Effective mass along ∇y from the ground state's density, in a centred rectangular lattice with plane group cm

In the infinite continuum, H = −∇² + (∇²√ρ)/√ρ has ground state √ρ, where

ρ = 1 − 0.8 C₁ + 0.4 C₂ − 0.4 C₃
C₁ = cos x cos y
C₂ = cos x sin y
C₃ = sin 2y

The coordinates are the phases of the reciprocal basis vectors, in which ∇² = ∂x² + 0.75∂y². For small k along ∇y the lowest band is φ|k|². Bound φ = m/m*, which is also a mean-field condensate's superfluid fraction at this density.

Bounds are rounded outwards (lower ones down, upper ones up). Percentages come from the printed numbers.

For periodic u, the state √ρ exp(iκ(y + u)) has energy κ²J, where J = ⟨ρ|∇(y + u)|²⟩ is a mean over the cell. The best u is exact to order κ², so φ = min J/0.75. Subdividing the cell proves 0.12 ≤ ρ ≤ 2.27, so φ ≥ 0.12. By Cauchy–Schwarz, any conserved current also gives a lower bound. A uniform one gives φ ≥ 1/⟨1/ρ⟩ ≥ 0.70, and straight streamlines (Leggett) the mean of each line's harmonic mean, φ ≥ 0.73. At fixed y, ρ averages to 1 − 0.4 sin 2y, so the best u(y) gives the harmonic mean of that, φ ≤ 0.92.

Any u has a residual r = ∇·ρ∇(y + u), and correcting it would lower J by exactly ⟨r (−∇·ρ∇)⁻¹ r⟩. Replacing ρ there by its extremes puts the minimum between J − R/0.12 and J − R/2.27, where R = ⟨r (−∇²)⁻¹ r⟩. These ten waves are needed, with −∇²f = tf:

wave | t | mean square
f₁ = cos x cos y | 1.75 | 1/4
f₂ = cos x sin y | 1.75 | 1/4
f₃ = cos 2y | 3 | 1/2
f₄ = sin 2y | 3 | 1/2
f₅ = cos 2x | 4 | 1/2
f₆ = cos 2x cos 2y | 7 | 1/4
f₇ = cos 2x sin 2y | 7 | 1/4
f₈ = cos x cos 3y | 7.75 | 1/4
f₉ = cos x sin 3y | 7.75 | 1/4
f₁₀ = sin 4y | 12 | 1/2

∇y·∇C₁ = −0.75 f₂, ∇y·∇C₂ = 0.75 f₁ and ∇y·∇C₃ = 1.5 f₃. So u = 0 has r = 0.3 f₁ + 0.6 f₂ − 0.6 f₃ and R = 0.3²×(1/4)/1.75 + 0.6²×(1/4)/1.75 + 0.6²×(1/2)/3 ≈ 0.1243, giving −0.39 ≤ φ ≤ 0.93, which gains nothing from below. Next vary u in f₁, f₂ and f₃.

−∇·(C₁∇f₁) = (3/8) f₃ + (1/2) f₅ + (7/8) f₆
−∇·(C₂∇f₁) = (3/8) f₄ + (7/8) f₇
−∇·(C₃∇f₁) = (1/8) f₂ + (13/8) f₉
−∇·(C₁∇f₂) = (3/8) f₄ + (7/8) f₇
−∇·(C₂∇f₂) = −(3/8) f₃ + (1/2) f₅ − (7/8) f₆
−∇·(C₃∇f₂) = (1/8) f₁ − (13/8) f₈
−∇·(C₁∇f₃) = (3/4) f₁ + (9/4) f₈
−∇·(C₂∇f₃) = −(3/4) f₂ + (9/4) f₉
−∇·(C₃∇f₃) = 3 f₁₀

With coefficients c₁, c₂ and c₃, J = 0.75 − 0.15 c₁ − 0.3 c₂ + 0.6 c₃ + 0.4375 c₁² − 0.025 c₁c₂ − 0.3 c₁c₃ + 0.4375 c₂² − 0.15 c₂c₃ + 1.5 c₃². Near its minimum, u = 0.12 f₁ + 0.32 f₂ − 0.17 f₃ has J ≈ 0.642 and
r = 0.004 f₁ − 0.005 f₂ − 0.006 f₃ + 0.078 f₄ − 0.016 f₅ + 0.196 f₆ + 0.182 f₇ − 0.514 f₈ + 0.231 f₉ − 0.204 f₁₀.
Then R ≈ 0.0156 (its largest parts being 55% from f₈, 11% from f₁₀ and 11% from f₉), so 0.68 ≤ φ ≤ 0.85. The best u has the symmetry of ∇y·∇ρ, and all such waves up to a cutoff give:

symmetrized waves in u | J/0.75 ≤ | φ ≥ | φ ≤ | width/(1 − φ) | time
4 with t ≤ 3 | 0.86 | 0.68 | 0.85 | 100% | 0.9 ms
11 with t ≤ 9.75 | 0.836 | 0.806 | 0.835 | 17% | 0.8 ms
26 with t ≤ 27 | 0.8312 | 0.8270 | 0.8310 | 2.4% | 1 ms
59 with t ≤ 61.75 | 0.83046 | 0.83026 | 0.83045 | 0.11% | 1 ms
133 with t ≤ 139.75 | 0.8304115 | 0.8304076 | 0.8304113 | 0.0022% | 2 ms

So 1.2042225 ≤ m*/m ≤ 1.2042279. Second order in ρ − 1 gives 1 − 0.1243/0.75, which is provably too high, by about 2.3% of 1 − φ. Along ∇x, φ lies in [0.870, 0.871], so that direction is lighter.

Changing the modulation gives:

ρ | second order | certified φ
1 − 0.4 C₁ + 0.2 C₂ − 0.2 C₃ | 0.959 | [0.960, 0.961]
1 + 0.4 C₁ − 0.2 C₂ + 0.2 C₃ | 0.959 | [0.952, 0.953]
1 + 0.4 C₂ − 0.4 C₃ | 0.903 | [0.893, 0.894]
1 − 0.8 C₁ + 0.4 C₂ | 0.914 | [0.902, 0.903]